The 2pσ level of FH⁹⁺ at R = 1.2 bohr

An electron in ℝ³ has H = −½Δ − 9/r_A − 1/r_B in atomic units, with A and B fixed 1.2 apart. In ξ = (r_A+r_B)/1.2 and η = (r_B−r_A)/1.2, 2pσ has axial angular momentum m = 0, no node in ξ and one node in η. We enclose the 2pσ eigenvalue E.

Bounds are rounded outwards (lower ones down, upper ones up). Gaps and percentages come from the printed numbers, unless stated otherwise.

At R = 0 the level is the 2p state of charge 10, at −25/2. 1sσ and 2pσ never cross, so at large R they end at −81/2 (n = 1 on A) and −81/8 (n = 2 on A), 2pσ with parabolic numbers n₁ = 0, n₂ = 1. The multipole series −81/8 − 1/R − 1/(3R²) − 2/(27R³) estimates −11.233, without proof.

With E = −(25/18)p², 2r_Ar_B(H−E) splits into
X = −∂(ξ²−1)∂ + p²(ξ²−1) − 12ξ on ξ > 1 and Y = −∂(1−η²)∂ + p²(1−η²) − 9.6η on |η| < 1.
Let α be X's lowest eigenvalue, and β Y's second. Both grow with p, and they cancel at the p of 2pσ. So any p and λ with α ≥ λ ≥ −β prove E ≥ −(25/18)p², and the reverse inequalities prove the reverse.

For a lower bound take p = 2.86 and λ = −7.5, and put ν = 12/2p = 300/143 and x = 5.72(ξ−1). Expand in Laguerre functions, f = e^(−x/2) Σ cₖLₖ(x). X is the diagonal 11.44(k+1/2) − ν(ν−1) − 12, plus D†D with D = x d/dx + x/2 − 157/143. D†D is a sum of squares that link neighbouring k. Dropping the squares that reach k ≥ 2 can only lower X + 7.5. It leaves a diagonal tail ≥ 21.7 and this form, exact in the proof and rounded here:
−1.083c₀² + 10.36c₁² + (1.098c₀ + c₁)².
Gaussian elimination, here and below on the exact form, gives the pivots 0.122 (c₀), 1.48 (c₁). Each negative one counts an eigenvalue under λ, and with no negative pivot, α ≥ −7.5.

On series Σ (2l+1)uₗPₗ(η) of Legendre polynomials, Y − 7.5 has the form Σ [(2l+1)(l²+l−17.1)uₗ² + 9.6(l+1)(uₗ−uₗ₊₁)² + 8.1796(l+1)(l+2)(uₗ−uₗ₊₂)²/(2l+3)]. Dropping the squares that reach l ≥ 7 leaves a tail ≥ 38.9 and this symmetric 7×7 band matrix:
l | diagonal | to l+1 | to l+2 | pivot
0 | −2.047 | −9.6 | −5.453 | −2.05
1 | −6.684 | −19.2 | −9.816 | 38.3
2 | 11.98 | −28.8 | −14.02 | 25.4
3 | 59.49 | −38.4 | −18.18 | 28.0
4 | 148.8 | −48 | −22.31 | 39.2
5 | 265.7 | −57.6 | – | 79.7
6 | 403.6 | – | – | 254
With one negative pivot, β ≥ 7.5 and E ≥ −(25/18)(2.86)² ≥ −11.37.

For an upper bound keep every square, but set the coefficients with k ≥ 2 or l ≥ 7 to zero, which can only raise α and β. At p = 2.84, λ = −7.52 and ν = 150/71, X + 7.52 gives
−1.151c₀² + 10.21c₁² + (1.113c₀ + c₁)² + (0.1127c₁)²,
which is about −0.97 at (c₀, c₁) = (8, −1), so α < −7.52. Y − 7.52 gives Σ [(2l+1)(l²+l−17.12)uₗ² + 9.6(l+1)(uₗ−uₗ₊₁)² + 8.0656(l+1)(l+2)(uₗ−uₗ₊₂)²/(2l+3)]:
l | diagonal | to l+1 | to l+2 | pivot
0 | −2.143 | −9.6 | −5.377 | −2.14
1 | −6.881 | −19.2 | −9.679 | 36.1
2 | 11.60 | −28.8 | −13.83 | 24.4
3 | 58.96 | −38.4 | −17.92 | 25.4
4 | 148.1 | −48 | −22.00 | 25.9
5 | 291.3 | −57.6 | – | −7.14
6 | 500.3 | – | – | 2873
With 2 negative pivots, β < 7.52 and E < −11.20.

Keeping N Laguerre and L Legendre terms, and tuning p, gives these bounds on E. The spreads are the distances between the two bounds on α, and on β, at the true p.
N | L | α spread | β spread | lower | upper | gap/(−E) | time
0 | 0 | – | – | −131 | none | – | 5 ms
2 | 3 | 0.0001 | 7 | −33.6 | −9.0 | 219% | 6 ms
2 | 5 | 0.0001 | 1 | −12.8 | −11.0 | 16% | 6 ms
2 | 7 | 0.0001 | 0.02 | −11.282 | −11.254 | 0.25% | 8 ms
2 | 9 | 0.0001 | 8×10⁻⁵ | −11.25628 | −11.25605 | 0.0020% | 7 ms
3 | 11 | 5×10⁻⁷ | 9×10⁻⁸ | −11.25607843 | −11.25607771 | 6.4×10⁻⁶% | 9 ms
The first row, with no squares, solves 2p + 6/p − 36/p² = 19.6. With long cuts but one whole group of squares omitted, the bound is −44.8 without 9.6(1−η) (298% too low), −37.0 without p²(1−η²) (229% too low) and −12.4 without D†D (10% too low). The estimate −11.233 was 0.21% too high.

Uncertified, the eigenfunctions of X and Y for 2pσ have ⟨ξ⟩ = 1.213, ⟨ξ²⟩ = 1.516, ⟨η⟩ = 0.375 and ⟨η²⟩ = 0.316. So ⟨1/r_A⟩ = (5/3)(1.213 + 0.375)/(1.516 − 0.316) = 2.21, ⟨1/r_B⟩ = (5/3)(1.213 − 0.375)/(1.516 − 0.316) = 1.16. Their unrounded values give ⟨−½Δ⟩ = 9.77 and, by the virial theorem, dE/dR = 1.2.

Changing the number of η nodes from 1, cuts that reach a gap of 0.01% before rounding give:
level | ξ, η nodes | p | N | L | E
1sσ | 0, 0 | 5.5 | 2 | 10 | [−41.335, −41.333]
2pσ | 0, 1 | 2.8 | 2 | 9 | [−11.257, −11.256]
3dσ | 0, 2 | 2.1 | 3 | 8 | [−6.0934, −6.0928]
4fσ | 0, 3 | 1.5 | 4 | 9 | [−3.3106, −3.3105]
5gσ | 0, 4 | 1.2 | 5 | 9 | [−2.0334, −2.0333]